The size of the ground state of a Coulomb-plus-square-root potential for bottomonium, from energies alone

In the continuum in three dimensions, H = −0.2∇² + V(r), in GeV and GeV⁻¹, for two quarks of mass 5, with V(r) = −0.2/r + 0.7√r. Without its wavefunction, bound the ground state's kinetic energy ⟨T⟩, ⟨r²⟩, ⟨1/r⟩, the density at the origin, and the polarizability α, defined by the second-order shift −½αF² under a potential Fz. Each gap is relative to the middle of its interval.

Bounds are rounded outwards (lower ones down, upper ones up), and the least transition energy Δ is rounded down. Gaps and other percentages come from the printed numbers.

Validated node counts give 0.783537 < E < 0.7835371 for the ground state, and put the lowest p level above 1.138657. So every dipole transition costs at least Δ = 0.355119. The Thomas–Reiche–Kuhn sum Σ(Eₙ − E)|⟨n|z|0⟩|² = 0.2 then gives ⟨r²⟩ ≤ 0.6/Δ ≤ 1.6896 and ⟨T⟩ ≥ 3Δ/4 ≥ 0.26633 (Bertlmann–Martin).

For any f, the ground-state energy E(δ) of H + δf is concave in δ, with slope ⟨f⟩ at 0. So ⟨f⟩ lies between (E(δ) − E)/δ and (E − E(−δ))/δ, which need only lower bounds on E(±δ) and the upper bound on E. A numerical wavefunction was used to choose the size of δ, but any δ gives valid bounds.

For f = T, which changes the mass:
δ | E(δ) above | lower | E(−δ) above | upper | gap
0.1 | 0.81218 | 0.286 | 0.75167 | 0.319 | 11%
0.02 | 0.7895010 | 0.2981 | 0.7774452 | 0.3046 | 2.2%
0.004 | 0.7847398 | 0.3006 | 0.7823290 | 0.3021 | 0.50%

For f = r², H − δf is unbounded below, which gives no upper bound:
δ | E(δ) above | lower
0.02 | 0.813968 | 1.521
0.004 | 0.7899011 | 1.591
0.0008 | 0.7848227 | 1.6070

For f = 1/r:
δ | E(δ) above | lower | E(−δ) above | upper | gap
0.02 | 0.807367 | 1.191 | 0.759149 | 1.220 | 2.4%
0.004 | 0.7883472 | 1.2025 | 0.7787045 | 1.2082 | 0.47%
0.0008 | 0.7845008 | 1.2046 | 0.7825722 | 1.2062 | 0.13%

For f = V′ = 0.2/r² + 0.35/√r:
δ | E(δ) above | lower | E(−δ) above | upper | gap
0.02 | 0.800703 | 0.858 | 0.765568 | 0.899 | 4.7%
0.004 | 0.7870310 | 0.8734 | 0.7800109 | 0.8816 | 0.93%
0.0008 | 0.7842383 | 0.8765 | 0.7828343 | 0.8785 | 0.23%

From ⟨T⟩ ≤ 0.3021, Heisenberg's inequality gives ⟨r²⟩ ≥ 0.45/⟨T⟩ ≥ 1.4895, and its Coulomb version gives ⟨1/r⟩ ≤ √(⟨T⟩/0.2) ≤ 1.2291. The first is exact for a Gaussian and the second for an exponential. At the uncertified true values, ⟨T⟩ ≈ 0.30135, ⟨r²⟩ ≈ 1.6113 and ⟨1/r⟩ ≈ 1.2053, these two inequalities miss by 7.3% and 1.8%, while the sum rule misses ⟨r²⟩ by 4.9% and ⟨T⟩ by 12%.

Altogether 1.607 ≤ ⟨r²⟩ ≤ 1.6896. Since α = 2Σ|⟨n|z|0⟩|²/(Eₙ − E), Cauchy–Schwarz with the sum rule gives α ≥ ⟨r²⟩²/0.9 ≥ 2.86 (Kirkwood), and replacing each denominator by Δ gives α ≤ 2⟨r²⟩/(3Δ) ≤ 3.18. By Schwinger's identity, |ψ(0)|² = ⟨V′⟩/(0.8π) is between 0.34874 and 0.34955.

The same steps for other parameters, each with its own small δ:
- V = −0.35/r + 0.7√r has Δ = 0.45874 and 0.3440 ≤ ⟨T⟩ ≤ 0.4191, so 1.073 ≤ ⟨r²⟩ ≤ 1.308, which miss the uncertified 1.2116 by 11% and 8.0%. Concavity gives ⟨r²⟩ ≥ 1.206, so 1.61 ≤ α ≤ 1.91.